Weighted cluster bounds for the depleted Kondo model on the fluorite net at n = 2/9

Spin-½ electrons move on an infinite three-dimensional lattice with sites A, B and C in each cell. Each site i of kind A also has a localized spin ½, labelled i′. Each cell's bonds, with the far end's cell offset in brackets, are A–B, A–C, A–C(1,0,0), B–A(1,0,0), A–C(0,1,0), B–A(0,1,0), A–C(0,0,1), B–A(0,0,1). Coordination numbers are 8 for A, and 4 for B and C.

  H = −Σ_bonds t T_ij + Σ_sites J_K S_i·S_i′,

with T_ij = Σ_σ (c†_iσ c_jσ + h.c.), n_i = n_i↑ + n_i↓ and S_i the spin at i. Here t = 1; J_K = 1 on A; J_K = 0 on B and C. There are n = 2/9 electrons per site, or 2/3 per cell, and e is the ground-state energy per site. How well do clusters of 2 to 6 sites, and stars, bound e from below?

Bounds are rounded outwards (lower ones down, upper ones up), and levels are rounded down unless marked “about”. Unless stated otherwise, gaps and percentages come from the printed numbers.

Single bonds. Sharing each site's terms equally among its bonds writes H − μ Σ n_i, with μ = −6, as a sum of two-site operators h.
  8 per cell (1 = A, 2 = B): h = −T_12 + 0.125 S_1·S_1′ + 0.75 n_1 + 1.5 n_2. With N = 0 to 4 electrons the lowest levels are 0, 69/64 − (5/64)√193 ≥ −0.0073, 0.1133, 2.2756 and 4.5.
A cell has ⟨Σ n_i⟩ = 2/3, so e ≥ [8 × (−0.0073) − 6 × 2/3]/3 = −1.3528.

Stars. Give each site its own terms, with μ = −3, and half of each of its bonds. Its neighbours then enter through a single orbital 2, with hopping ½√(Σt²).
  A: Σt² = 8 × 1², so h = −√2 T_12 + S_1·S_1′ + 3 n_1, with lowest levels 0, 1.125 − 0.125√209 ≥ −0.6822, −1.1354, 4.125 − 0.125√353 ≥ 1.7764 and 6 for N = 0 to 4.
  B and C: Σt² = 4 × 1², so h = −T_12 + 3 n_1, with lowest levels 0, 1.5 − 0.5√13 ≥ −0.3028, 3 − √13 ≥ −0.6056, 4.5 − 0.5√13 ≥ 2.6972 and 6 for N = 0 to 4.
So e ≥ [−1.1354 + 2 × (−0.6056) − 3 × 2/3]/3 ≥ −1.4489.

Upper bounds come from trial states. Uncorrelated sites, filled at random so as to minimize just the on-site terms, have energy −1/6. A Fermi sea among frozen local spins (hardly any net spin) gives e ≤ −0.8788. Separate rods holding 7/12 of the bonds, in matrix-product states of bond dimension 50, give e ≤ −0.6990. A gap is the distance from a lower bound to −0.8788, relative to the energy −1/6 + 0.8788 ≈ 0.7121 gained over the uncorrelated sites.

Anderson's clusters. Averaging a ground state over the lattice's symmetries keeps its energy and gives equivalent terms equal means. The equivalent sites are B ~ C. So if a cluster operator h has the same total coefficient, for each type of term, as one cell of H − μ Σ n_i, then 3e − (2/3)μ = ⟨h⟩, which is at least the lowest level λ of h over all sectors of particle number and Sᶻ. Each bound has its own best μ, and a cluster's means refer to a mixture of the lowest states of h with the right density. The table gives the lower bound on e when each total is shared equally, and when the shares are optimized. Sites are named by position, so B100 is site B of cell (1,0,0).
row | sites | shape | bonds | largest sector | equal weights | optimized | gap | seconds
(a) | A000 B000 C001 | path | 2 | 18 | −1.3432 | −1.3432 | 65% | <0.1
(b) | A000 B000 A001 | path | 2 | 28 | −1.3176 | −1.3176 | 62% | <0.1
(c) | A000 B000 A001 C001 | 4-ring | 4 | 104 | −1.3163 | −1.3163 | 61% | <0.1
(d) | A000 B000 A001 A010 | star | 3 | 173 | −1.2943 | −1.2943 | 58% | <0.1
(e) | A000 B000 A001 C001 A010 | 4-ring, one dangling site | 5 | 650 | −1.3443 | −1.2845 | 57% | 0.5
(f) | A000 B000 A001 A010 A100 | star | 4 | 1126 | −1.2754 | −1.2754 | 56% | 0.3
(g) | A000 B000 A001 C001 A010 C010 | two 4-rings | 7 | 2136 | −1.3213 | −1.2769 | 56% | 1
(h) | A000 B000 A001 C001 A010 A100 | 4-ring, two dangling sites | 6 | 4272 | −1.3690 | −1.2699 | 55% | 3
With equal weights (e), (g) and (h) each lose to some smaller cluster. At equal size, optimized (d) beats (c), (f) beats (e) and (h) beats (g) despite having fewer bonds.

Number the sites as listed, from 1. Row (e) has bonds 12 14 23 25 34. Its optimized weights, at μ = −5.47, round to
  h = −4.57(T_12 + T_23)/2 − 0.98(T_14 + T_34)/2 − 2.45 T_25 + 0.68(S_1·S_1′ + S_3·S_3′)/2 + 0.32 S_5·S_5′ + 3.81(n_1 + n_3)/2 + 1.66 n_5 + 9.71 n_2 + 1.23 n_4.
With 0, 1, 2, … electrons the lowest levels are about 0.00, −0.207, −0.205, 0.82, 2.05, 3.75, 5.64, 7.77, 9.97, 21.37, 32.82. The proved minimum gives e ≥ [−0.2075 − 5.47 × 2/3]/3 ≥ −1.2848. A separate certificate, not shown, has less rounded coefficients, and its own minimum over all particle numbers gives −1.2845.

Row (g) has bonds 12 14 16 23 25 34 56. Its optimized weights, at μ = −5.46, round to
  h = −2 T_12 − 0.83(T_14 + T_16)/2 − 4.33(T_23 + T_25)/2 − 0.84(T_34 + T_56)/2 + 0.35 S_1·S_1′ + 0.65(S_3·S_3′ + S_5·S_5′)/2 + 1.94 n_1 + 3.52(n_3 + n_5)/2 + 8.81 n_2 + 2.11(n_4 + n_6)/2.
The levels are about 0.00, −0.190, −0.191, 0.63, 1.52, 2.73, 4.05, 5.82, 7.69, 9.78, 12.00, 22.36, 32.76. The proved minimum gives e ≥ [−0.1915 − 5.46 × 2/3]/3 ≥ −1.2772. A separate certificate with less rounded coefficients gives −1.2769.

Row (h) has bonds 12 14 23 25 26 34. In its certificate, at μ = −5.49, h is the sum over rows of the coefficient times the average of the operators.
operators | equal share | mean at equal shares (uncertified) | optimized coefficient, rounded
T_ij, total −8:
  T_12, T_23 | 1/3 | 0.68 | −3.91
  T_14, T_34 | 1/3 | 0.42 | −0.29
  T_25, T_26 | 1/3 | 0.42 | −3.8
S_i·S_i′ on A, total 1:
  S_1·S_1′, S_3·S_3′ | 1/2 | −0.08 | 0.53
  S_5·S_5′, S_6·S_6′ | 1/2 | −0.02 | 0.47
n_i on A, total 5.49:
  n_1, n_3 | 1/2 | 0.48 | 2.89
  n_5, n_6 | 1/2 | 0.18 | 2.6
n_i on B and C, total 10.98:
  n_2 | 1/2 | 0.24 | 10.65
  n_4 | 1/2 | 0.09 | 0.33
The levels are about 0.00, −0.151, −0.149, 0.19, 0.56, 1.70, 2.92, 4.24, 5.68, 7.23, 8.85, 20.89, 32.94. The proved minimum gives e ≥ [−0.1510 − 5.49 × 2/3]/3 ≥ −1.2704. A separate certificate with less rounded coefficients gives −1.2699. Equal weights let ⟨n_1⟩ exceed ⟨n_5⟩ by 0.30, and the optimum brings both to about 0.33.

Reweighting (h) gains 0.0991, or 20% of its gap at equal weights. By the unrounded bounds of separate runs, reweighting only n_i gives 99% of that gain, only T_ij gives 88% and only S_i·S_i′ gives 3%. Reweighting all but n_i gives 88%, all but T_ij gives 99% and all but S_i·S_i′ gives over 99%.

The gap 0.3911 of (h) splits among the terms of H by the difference of their uncertified means:
term | coefficient per site | mean in the bound | in the best trial state | part of the gap
T_ij | −8/3 | 0.4696 | 0.3276 | 0.379
S_i·S_i′ on A | 1/3 | −0.0526 | −0.0155 | 0.012

Result: −1.2699 ≤ e ≤ −0.8788, a gap of 55%. The lower bound comes from the separate certificate for row (h).